The valence population of Cl in HNCl⁺ from energy bounds alone

HNCl⁺ lies in the yz plane, with z pointing from N to Cl and H on the +y side. It has N–H = 1.05 Å, N–Cl = 1.57 Å and ∠HNCl = 109°. Ĥ is the Coulomb Hamiltonian of 12 electrons (12 more are frozen) in 9 orbitals: 6a′² 7a′² 8a′² 9a′² 2a″² 10a′² of Hartree–Fock (RHF) in cc-pVDZ, and the 3 virtual combinations closest to the STO-3G space. Its rounded integrals define a finite-basis problem, not the continuum one. Energies are in mEh, with totals counted from E(RHF) = −514.064 Eh. The Fock levels are 6a′ −1650 (48% on N), 7a′ −1307 (49% on Cl), 8a′ −1025 (49% on N), 9a′ −923 (58% on N), 2a″ −852 (75% on Cl), 10a′ −759 (70% on Cl), 3a″ −275 (75% on N), 11a′ 18 (53% on Cl) and 12a′ 197 (62% on H). Percentages are uncertified weights of orbitals on atoms and, below, of vectors in excitations i → a of the RHF determinant (only the largest are listed).

ψ is the lowest of 1316 ¹A′ states (in Cs), and A is the valence population of Cl, the number of electrons in its atomic orbitals. Operators are projected on these states. Atomic orbitals are the valence STO-3G functions, projected on the active orbitals and Löwdin-orthogonalized. Enclose ⟨A⟩ in ψ from the concavity of the lowest energy of Ĥ + λA, using a sharp floor under the second level and these trial states, found anew at each λ in fixed orbitals: configuration interaction truncated by excitation rank. Bounds are rounded outwards. Widths are taken from the printed bounds; other table entries, intermediate steps and diagnostics use unrounded values.

As exceptions, the worked example's bounds on ⟨A⟩, its δ, each λ* and ratios quoted in the text come from the printed numbers. The Ritz bound U is rounded up, and Temple's L down.

Shell by shell, RHF gives 2×0.4667 (6a′) + 2×0.4945 (7a′) + 2×0.3709 (8a′) + 2×0.4211 (9a′) + 2×0.7541 (2a″) + 2×0.7032 (10a′) ≈ 6.421. A's spectrum lies between A₋ = 2 and A₊ = 8. With ψ as a trial state, the lowest ¹A′ level of Ĥ + λ(A − 6.42) obeys E₀(λ) ≤ E₀(0) + λ(⟨A⟩ − 6.42). So ⟨A⟩ is enclosed by a Ritz bound U ≥ E₀(0) and Temple's L = E − σ²/(β − E) ≤ E₀(±λ), where E and σ are a trial state's mean energy and spread. β is the second level (at λ = 0, 64% 10a′² → 3a″²) rounded down, and is proved by an untimed Cholesky factorization after lifting the lowest state. λ is in mEh.

CISDTQ (891 functions) has U = −106.20. At λ = 50, L = −113.597 − 25.827²/(78 + 113.597) ≈ −117.08, so ⟨A⟩ ≥ 6.42 + (−117.08 + 106.20)/50 ≈ 6.20. At λ = −50, L = −102.893 − 28.523²/(94 + 102.893) ≈ −107.03, so ⟨A⟩ ≤ 6.42 + (−106.20 + 107.03)/50 ≈ 6.44.
λ | E | σ | β | L | ⟨A⟩
−200 | −117.57 | 32.4 | 87 | −122.69 | ≤ 6.51
−100 | −103.70 | 30.0 | 96 | −108.23 | ≤ 6.45
−50 | −102.89 | 28.5 | 94 | −107.03 | ≤ 6.44
−20 | −104.39 | 27.6 | 91 | −108.29 | ≤ 6.53
0 | −106.20 | 27.0 | 88 | −109.97 | –
20 | −108.67 | 26.5 | 85 | −112.30 | ≥ 6.11
50 | −113.60 | 25.8 | 78 | −117.08 | ≥ 6.20
100 | −125.00 | 25.3 | 65 | −128.37 | ≥ 6.19
200 | −159.45 | 27.1 | 26 | −163.43 | ≥ 6.13

Summed over excited states, the uncertified curvature −E₀″(0) is χ = 2×0.277²/279 (70% 2a″ → 3a″) + 2×0.141²/674 (39% 2a″ 10a′ → 3a″ 11a′) + 2×0.211²/704 (37% 8a′² → 3a″²) + 2×0.347²/714 (31% 8a′ → 11a′) + … ≈ 0.00164. If the uncertainty δ = U − L(0) = 3.77 and χ stayed constant, ±λ would give a width of 2δ/λ + χλ, which is least, 0.22, at λ* = √(7.54/0.00164) ≈ 68. Of the actual 0.24, rounding aside, about 62% comes from the errors of L, 35% from curvature and the rest from the error of U.

For each trial space, trying round λ in a range set by λ*, the excitation gap and A's spread, and with the width in units of 0.108, the distance from RHF's 6.421 to the uncertified true 6.313:
trial | dimension | ms each | δ | λ* | best λ tried | lower | upper | width
RHF | 1 | <0.1 | 1800 | 1500 | 100, −200 | A₋ | A₊ | 56
CISD | 106 | 1 | 110 | 370 | 200, −500 | 5.3 | 7.1 | 17
CISDT | 396 | 10 | 64 | 280 | 500, −200 | 5.82 | 6.68 | 8.0
CISDTQ | 891 | 81 | 3.8 | 68 | ±50 | 6.20 | 6.44 | 2.2
CISDTQ5 | 1216 | 210 | 0.86 | 32 | ±50 | 6.25 | 6.37 | 1.1

From CISDTQ to CISDTQ5, δ shrinks 4.4-fold and the width 2.0-fold. The RHF value, 6.421, is first excluded by CISDTQ5, and that proves that correlation in this space lowers ⟨A⟩ by 0.05 to 0.18. The net charge on Cl, 7 − ⟨A⟩, lies in [0.63, 0.75]. Of the uncertified shift, −0.108, changes of occupation (chiefly 9a′ −0.030, 2a″ −0.099, 3a″ +0.121, 11a′ +0.048 and 12a′ +0.026) supply −0.065. The other −0.043 is off-diagonal, A_pq times the density matrix, with its largest terms from 2a″–3a″ (2×0.431×(−0.153) ≈ −0.13) and 9a′–11a′ (2×0.259×0.0710 ≈ 0.037).

Varying ∠HNCl, with new orbitals, CISDTQ5 gives:
∠HNCl | RHF value | β − U | δ | λ | lower | upper
90° | 6.43 | 219 | 0.85 | ±50 | 6.26 | 6.38
109° | 6.42 | 194 | 0.86 | ±50 | 6.25 | 6.37
120° | 6.41 | 172 | 0.92 | ±50 | 6.24 | 6.37
140° | 6.39 | 123 | 1.2 | ±50 | 6.21 | 6.35
160° | 6.37 | 77 | 1.6 | ±50 | 6.19 | 6.35